Ground-space overlaps and the gap of a 5-state chain with a matrix-product ground state

On an infinite chain with the states |0⟩, |1⟩, |2⟩, |3⟩, |4⟩, Ω has amplitudes ⋯A(s₁)A(s₂)⋯, where
A(0) = [[0,1,0], [0,0,−1], [1,0,0]]
A(1) = [[0,0,1], [−2,0,0], [0,2,0]]
A(2) = [[1,0,0], [0,−2,0], [0,0,−2]]
A(3) = [[2,0,0], [0,−1,0], [0,0,2]]
A(4) = [[0,0,1], [−1,0,0], [0,−1,0]]
In H = Σhᵢ, each h projects 2 adjacent sites on the kernel of their density matrix in Ω. Bound the bulk gap Δ.

All bounds are rounded outwards (lower ones down, upper ones up). Percentages come from the printed bounds.

The entries of A(s₁)A(s₂) give the 2-site states that occur in Ω:
(1,1): −2|01⟩ − |04⟩ + |10⟩ + |22⟩ + 2|23⟩ + 2|32⟩ + 4|33⟩ + |40⟩
(1,2): −2|02⟩ − |03⟩ + 2|11⟩ − |14⟩ + |20⟩ + 2|30⟩ + 2|41⟩ − |44⟩
(1,3): −|00⟩ − 2|12⟩ + 2|13⟩ + |21⟩ + |24⟩ + 2|31⟩ + 2|34⟩ − 2|42⟩ + 2|43⟩
(2,1): −|00⟩ − 2|12⟩ − 4|13⟩ + 4|21⟩ + 2|24⟩ + 2|31⟩ + |34⟩ − |42⟩ − 2|43⟩
(2,2): −2|01⟩ + |04⟩ − 2|10⟩ + 4|22⟩ + 2|23⟩ + 2|32⟩ + |33⟩ − |40⟩
(2,3): 2|02⟩ − 2|03⟩ − 2|11⟩ − 2|14⟩ + 2|20⟩ + |30⟩ − |41⟩ − |44⟩
(3,1): |02⟩ + 2|03⟩ − 4|11⟩ − 2|14⟩ − 2|20⟩ + 2|30⟩ + 2|41⟩ + |44⟩
(3,2): |00⟩ − 4|12⟩ − 2|13⟩ − 4|21⟩ + 2|24⟩ + 4|31⟩ − 2|34⟩ + 2|42⟩ + |43⟩
(3,3): |01⟩ + |04⟩ − 2|10⟩ + 4|22⟩ − 4|23⟩ − 4|32⟩ + 4|33⟩ + |40⟩
They span 9 of 25 dimensions. Products of length 2 span all 3×3 matrices and 3 sites have exactly 9 zero-energy states. So on any longer stretch those differ only by their end indices, and Ω is the infinite chain's only one.

Lower bounds. Let εₘ be the least nonzero level of m consecutive terms with open ends. Terms more than 1 apart commute, so their products are ≥ 0, and ‖h‖ ≤ 1. Squaring the block and adding its translates, as Knabe did, then gives Δ ≥ (mεₘ − 1)/(m − 1), which no length below makes positive. A semidefinite program also finds a γ for which H² − γH splits into positive m-term pieces and positive distant products, so Δ ≥ γ.
m | largest matrix | εₘ ≥ | unknowns in the program | γ | seconds
2 | 42 | 0.0815 | 51 | fails (≈ −0.52) | 0.07
3 | 209 | 0.1017 | 2301 | 0.0861 | 7

The transfer map E(X) = ΣA(s)XA(s)ᵀ is [[5,1,2], [5,5,1], [1,5,8]] on X₁₁,X₂₂,X₃₃ and [[−4,−1,−3], [−3,2,−1], [1,1,2]] on X₁₂,X₂₃,X₃₁ (likewise transposed). From (x − 1)²(x − 11)(x² + x − 10)²(x² − 7x + 16) = 0 its top eigenvalue is λ = 11, with left eigenvector L = diag(1, 1, 1) and right R = diag(13, 16, 31). The next in modulus is 4.00e^(±0.16πi), so the correlation length is 0.989.

Inner products of n-site ground states are entries of Eⁿ, here block by block:
E²: [[32,20,27], [51,35,23], [38,66,71]]; [[16,−1,7], [5,6,5], [−5,3,0]]
E³: [[287,267,300], [453,341,321], [591,723,710]]; [[−54,−11,−33], [−33,12,−11], [11,11,12]]
They fix δ = ‖G_XY G_YZ − G_XYZ‖, where G projects on the zero-energy states of adjacent stretches X, Y, Z. Following Fannes, Nachtergaele and Werner, cover the chain by blocks XY of m terms, s = |X| = |Z| sites apart. Each is at least εₘ(1 − G), and those projectors add up to an operator with gap at least 1 − 2δ. Averaging over the s placements gives Δ ≥ (s/m)εₘ(1 − 2δ):
2+1+2 sites: δ ≤ 0.698, no bound
2+2+2 sites: δ ≤ 0.255, Δ ≥ (2/3)·0.1017·0.49 ≥ 0.0332
Nachtergaele's martingale method instead sorts an excitation by the leftmost site Z at which it leaves the ground space. If YZ has n sites and m terms, X is infinite and δ√n < 1, then Δ ≥ εₘ(1 − δ√n)²/m:
∞+2+1 sites: δ ≤ 0.29, δ√3 ≤ 0.503, Δ ≥ 0.0815·0.497²/2 ≥ 0.0100
∞+3+1 sites: δ ≤ 0.119, δ√4 ≤ 0.238, Δ ≥ 0.1017·0.762²/3 ≥ 0.0196

One site has density matrix [[60,0,0,0,0], [0,147,0,0,25], [0,0,201,−66,0], [0,0,−66,192,0], [0,25,0,0,60]]/660. A single mode Σₓe^(ikx)(Oₓ − ⟨O⟩)Ω is orthogonal to Ω, so Δ is at most its energy f/S, where f and S are the Fourier sums over all x of ⟨O₀†HOₓ⟩ and of the connected Cₓ = ⟨O₀†Oₓ⟩. Cₓ and S come from unrounded values. The 9 best distinct bounds from the |s⟩⟨t|, with k the best multiple of π/2 or π/3 for each O:
O | ⟨O⟩ | C₀, C₁, C₂ | f | k | S | Δ ≤
|1⟩⟨2| | 0 | 67/220, 3/242, 0.0145 | 0.307 − 0.0226 cos k | 0 | 0.361 | 0.788
|1⟩⟨3| | 0 | 16/55, −9/605, 7/1815 | 0.2920 − 0.06437 cos k | 0 | 0.2674 | 0.852
|1⟩⟨4| | 5/132 | 0.0895, −0.00447, −0.00603 | 0.09134 − 0.02147 cos k | π/3 | 0.09825 | 0.821
|2⟩⟨0| | 0 | 1/11, 1/110, 0.00412 | 0.09511 + 0.006819 cos k | 0 | 0.1164 | 0.876
|2⟩⟨3| | −1/10 | 309/1100, 0.0743, 0.0324 | 0.3035 − 0.0004202 cos k | 0 | 229/440 | 0.583
|2⟩⟨4| | 0 | 1/11, −2/605, 0.00798 | 0.09572 − 0.004287 cos k | π | 59/495 | 0.840
|3⟩⟨2| | −1/10 | 81/275, 0.0743, 0.0324 | 0.280 − 0.0376 cos k | 0 | 47/88 | 0.454
|3⟩⟨3| | 16/55 | 624/3025, 4/275, 0.00373 | 0.2374 − 0.05398 cos k | 0 | 734/3025 | 0.756
|3⟩⟨4| | 0 | 1/11, 1/110, 17/39930 | 0.07816 − 0.0006193 cos k | 0 | 367/3355 | 0.709
Optimizing a plane wave of one tensor that replaces the A's on 1, 2, 3 sites (36, 180, 900 parameters, 8 s) gives Δ ≤ 0.175, 0.157, 0.155 at k = π.

So 0.0861 ≤ Δ ≤ 0.155, a width of 44% of the upper bound. Overlapping blocks reach 21% of the upper bound, and the martingale method 13%.